Closed walks for free fermions on the infinite checkerboard lattice

Each site has one fermion mode, and the number of particles is free. Letters name the sites of a cell, subscripts give the cell's coordinates, and H is the sum of h over all translations. Enclose the ground-state energy per cell, e₀, for
  (a) h = (−2a₀₀†b₀₀ − 2a₀₀†b₁₀ − 2b₀₀†a₀₁ − 2b₁₀†a₀₁ − a₀₀†a₁₀ − b₀₀†b₀₁ + h.c.)
  (b) h = (−a₀₀†b₀₀ − a₀₀†b₁₀ − b₀₀†a₀₁ − b₁₀†a₀₁ + a₀₀†a₁₀ + b₀₀†b₀₁ + h.c.) − a₀₀†a₀₀ − b₀₀†b₀₀

Bounds, including intermediate ones, are rounded outwards (lower ones down, upper ones up). Percentages come from the rounded numbers as printed.

(a) Let T be the one-particle matrix, with traces per cell. Filling its negative levels gives e₀ = (tr T − S)/2, with S = tr |T|. S is bounded through the traces of powers of T, which are sums over closed walks. Here tr T = 0. Applied to each site's unit vector, T, T² and T³ give the nonzero amplitudes (with × marking repeats)
  site a (and b, in another order): {−2 ×4, −1 ×2}, {1 ×2, 2 ×8, 4 ×8, 8 ×4, 18}, {−82 ×4, −48, −43 ×2, −32 ×2, −28 ×8, −24 ×4, −16 ×2, −10 ×4, −8 ×6, −4 ×4, −2 ×8, −1 ×2}
Their squared norms add up to tr T² = 2·18 = 36, tr T⁴ = 2·742 = 1484 and tr T⁶ = 2·44916 = 89832. By Hölder's inequality, √((tr T²)³/tr T⁴) ≤ S ≤ √(n tr T²) for n sites. That is √(36³/1484) ≤ S ≤ √(2·36), or 5.6070 ≤ S ≤ 8.4853.

By the rows' sums of absolute values, every level has a size x between 0 and 10. Sum over the levels a polynomial that is nonnegative there, and whose only odd power is x:
  (2x − 7)²(10 − x)(x + 17) = −4x⁴ + 827x² − 5103x + 8330, so S ≤ (−4·1484 + 827·36 + 8330·2)/5103 ≤ 7.9358
  (x² − 11x + 24)²(x² + 22x + 145) = x⁶ − 170x⁴ + 13465x² − 63888x + 83520, so S ≤ (89832 − 170·1484 + 13465·36 + 83520·2)/63888 ≤ 7.6593
  x(x − 5)²(10 − x)(2x² + 40x + 225) = −2x⁶ + 325x⁴ − 18125x² + 56250x, so S ≥ (2·89832 − 325·1484 + 18125·36)/56250 ≥ 6.2198
Finally, e₀ = −S/2.

Hence −3.8297 ≤ e₀ ≤ −3.1099, a gap of 23% of the upper bound's depth below the spectrum's mean (at 0). A grid of wavevectors gives −3.649 (uncertified).

(b) Here tr T = −2. Applied to each site's unit vector, T, T² and T³ give the nonzero amplitudes
  site a (and b): {−1 ×5, 1 ×2}, {−1 ×8, 1 ×6, 2 ×2, 7}, {−11 ×4, −7, −2 ×12, −1 ×8, 1 ×8, 2 ×8, 3 ×4, 10 ×2}
So tr T² = 2·7 = 14, tr T⁴ = 2·71 = 142 and tr T⁶ = 2·865 = 1730. By Hölder's inequality, √(14³/142) ≤ S ≤ √(2·14), or 4.3959 ≤ S ≤ 5.2916.

Now x ≤ 7:
  (2x − 5)²(7 − x)(x + 12) = −4x⁴ + 411x² − 1805x + 2100, so S ≤ (−4·142 + 411·14 + 2100·2)/1805 = 26/5 = 5.2
  (x² − 6x + 8)²(x² + 12x + 44) = x⁶ − 48x⁴ + 1200x² − 3456x + 2816, so S ≤ (1730 − 48·142 + 1200·14 + 2816·2)/3456 = 2891/576 ≤ 5.0191
  x(x − 3)²(7 − x)(13x² + 169x + 600) = −13x⁶ + 934x⁴ − 19953x² + 37800x, so S ≥ (13·1730 − 934·142 + 19953·14)/37800 = 6043/1350 ≥ 4.4762
Finally, e₀ = (−2 − S)/2.

Hence −3.5096 ≤ e₀ ≤ −3.2381, a gap of 12% of the upper bound's depth below the spectrum's mean (at −1). A grid of wavevectors gives −3.419.